Frustrating spins 5/2 on a doubly bridged pair of triangles

All 6 sites have spin s = 5/2. H = Σ J Sᵢ·Sⱼ over 8 bonds:
J = 4 on 1–2, 1–3, 4–6, 5–6
J = −1 on 2–5, 3–4
J = x on 2–3, 4–5
As x rises from 0, bound the first point x* at which the ground state's total spin changes.

Bounds are rounded outwards (lower ones down, upper ones up), and the intercepts and slopes of the states' lines are rounded up. Percentages come from the printed bounds.

Write H = A + xB. For x ≤ 0, Lieb–Mattis applies to the sublattices {1,6} and {2,3,4,5}, of spins 2×5/2 = 5 and 4×5/2 = 10, so S = 5. Let E be the lowest energy with S = 5, and F that of the other 15 sectors. Certified diagonalization (0.8 s) gives, at x = 0:
S | multiplets | energy ≥ | slope ⟨B⟩ ≤
1 | 315 | −109.434 | 12.250
2 | 475 | −112.739 | 12.319
3 | 575 | −117.403 | 12.397
4 | 609 | −123.241 | 12.494
5 | 581 | −130.167 | 12.500
6 | 505 | −116.905 | 12.500
7 | 405 | −102.155 | 12.500
8 | 300 | −85.143 | 12.500
The 8 sectors left out have energy ≥ −107.700.

Split B into solvable pieces:
  S₂·S₃ ≥ −(5/2)×(5/2 + 1) = −8.75; likewise S₄·S₅
So B ≥ −2×8.75 = −17.5. By Weyl, F ≥ −123.241 − 17.5x while E's state at x = 0 gives E ≤ −130.166 + 12.5x, so x* ≥ 6.925/30 ≥ 0.230.

E and F are concave, so they lie above their chords and below their states' lines ⟨A⟩ + x⟨B⟩. The spin holds while one of E's lines is under F's chords, and has changed once one of F's lines is under E's chords. A coarse scan first finds the spin changed at x = 3, so start there.
x = 3: E ≥ −92.668 with line −130.163 + 12.499x, and F ≥ −103.374 (S = 1) with line −88.27 − 5.034x.
  −130.166 + 12.5x minus F's chord is −6.925 at 0 and 10.708 at 3, so x* ≥ 3×6.925/17.633 ≥ 1.17.
  −88.27 − 5.034x minus E's chord is 41.897 at 0 and −10.704 at 3, so x* ≤ 3×41.897/52.601 ≤ 2.39.
x = 2: E ≥ −105.167 with line −130.165 + 12.5x, and F ≥ −104.879 (S = 4) with line −119.874 + 7.499x.
  [0, 2] is safe: at worst, at 2, −105.166 < −104.879.
  −130.166 + 12.5x minus F's chord is −0.287 at 2 and 10.708 at 3, so x* ≥ 2 + 1×0.287/10.995 ≥ 2.026.
  −119.874 + 7.499x minus E's chord is 0.291 at 2 and −4.709 at 3, so x* ≤ 2 + 1×0.291/5 ≤ 2.059.
x = 2.07: E ≥ −104.292 with line −130.165 + 12.5x, and F ≥ −104.354 (S = 4) with line −119.874 + 7.498x.
  −130.166 + 12.5x minus F's chord is −0.287 at 2 and 0.063 at 2.07, so x* ≥ 2 + 0.07×0.287/0.35 ≥ 2.0574.
  −119.874 + 7.498x minus E's chord is 0.289 at 2 and −0.06114 at 2.07, so x* ≤ 2 + 0.07×0.289/0.35014 ≤ 2.0578.

So 2.0574 ≤ x* ≤ 2.0578. The width is 0.019% of the lower end, and Weyl's bound reached 11% of that end. Classical spins start to cant near 2.00. Further diagonalization finds a ground state with S = 4 at x = 2.07; S = 1 at x = 3 and 5; S = 3 at x = 10.